A particle in a wavy disc with the harmonics 1 and 2

A hard wall follows (0.8ρ cos t, ρ sin t), with ρ = 1 + 0.3 cos t + 0.1 cos 2t. Bound the lowest eigenvalue λ of the continuum −∇² inside.

Bounds, including those on the sums u and v, are rounded outwards (lower ones down, upper ones up). Percentages come from the printed bounds.

The area is 0.84π, so Faber–Krahn gives λ ≥ 6.884. In polar coordinates, these two sums solve −∇²ψ = k²ψ exactly, for k = 2.62 and 2.65:

u = J₀(2.62r) + 0.75 J₁(2.62r) cos θ + 0.04 J₂(2.62r) cos 2θ − 0.18 J₃(2.62r) cos 3θ
v = J₀(2.65r) + 0.76 J₁(2.65r) cos θ + 0.06 J₂(2.65r) cos 2θ − 0.18 J₃(2.65r) cos 3θ

Along the part of the wall that symmetry doesn't repeat, with each term rounded to four decimals and left out if that gives zero:

t | r, θ | u on the wall | v on the wall
0° | 1.120, 0.0° | −0.2370 + 0.2724 + 0.0194 − 0.0535 = 0.0013 | −0.2490 + 0.2667 + 0.0291 − 0.0546 = −0.0078
15° | 1.122, 18.5° | −0.2386 + 0.2571 + 0.0155 − 0.0304 = 0.0036 | −0.2505 + 0.2517 + 0.0233 − 0.0310 = −0.0065
30° | 1.119, 35.8° | −0.2362 + 0.2214 + 0.0061 + 0.0160 = 0.0073 | −0.2482 + 0.2168 + 0.0092 + 0.0164 = −0.0058
45° | 1.098, 51.3° | −0.2151 + 0.1799 − 0.0042 + 0.0464 = 0.0070 | −0.2276 + 0.1768 − 0.0064 + 0.0474 = −0.0098
60° | 1.049, 65.2° | −0.1638 + 0.1340 − 0.0123 + 0.0456 = 0.0035 | −0.1771 + 0.1326 − 0.0185 + 0.0467 = −0.0163
75° | 0.979, 77.9° | −0.0802 + 0.0755 − 0.0166 + 0.0244 = 0.0031 | −0.0942 + 0.0752 − 0.0251 + 0.0250 = −0.0191
90° | 0.900, 90.0° | 0.0245 − 0.0170 = 0.0075 | 0.0103 − 0.0257 = −0.0154
105° | 0.826, 102.1° | 0.1310 − 0.0882 − 0.0141 − 0.0166 = 0.0121 | 0.1171 − 0.0888 − 0.0215 − 0.0171 = −0.0103
120° | 0.763, 114.8° | 0.2242 − 0.1814 − 0.0091 − 0.0223 = 0.0114 | 0.2110 − 0.1833 − 0.0139 − 0.0230 = −0.0092
135° | 0.713, 128.7° | 0.2997 − 0.2725 − 0.0028 − 0.0176 = 0.0068 | 0.2873 − 0.2760 − 0.0043 − 0.0181 = −0.0111
150° | 0.675, 144.2° | 0.3581 − 0.3532 + 0.0038 − 0.0051 = 0.0036 | 0.3463 − 0.3582 + 0.0057 − 0.0053 = −0.0115
165° | 0.649, 161.5° | 0.3972 − 0.4109 + 0.0090 + 0.0087 = 0.0040 | 0.3860 − 0.4172 + 0.0137 + 0.0090 = −0.0085
180° | 0.640, 180.0° | 0.4114 − 0.4322 + 0.0110 + 0.0148 = 0.0050 | 0.4003 − 0.4389 + 0.0168 + 0.0152 = −0.0066

A fine grid with a bound on the second derivative proves u ≥ 0.0011 and v ≤ −0.0056 on the whole wall. As v(0) = 1, a nodal domain of v lies inside, so λ ≤ 2.65² = 7.0225. If u were negative somewhere inside, that nodal domain would have the level 2.62², and so by Faber–Krahn an area of at least 0.8424π. The area 0.84π is too small. So u is positive, and by Barta λ ≥ 2.62² = 6.8644, which falls short of the first bound. Linear programs for the coefficients, which must leave a margin for the gaps in the grid, give:

highest order | lower | upper | gap/upper | time
0 | 4.5 | 14.2 | 68% | 0.2 s
1 | 6.55 | 7.30 | 10% | 0.4 s
2 | 6.56 | 7.29 | 10% | 0.3 s
4 | 6.903 | 6.939 | 0.52% | 0.4 s
7 | 6.9186 | 6.9231 | 0.065% | 0.6 s
11 | 6.9203 | 6.9214 | 0.016% | 0.9 s

The best lower bound, 6.9203, beats Faber–Krahn by 0.53%.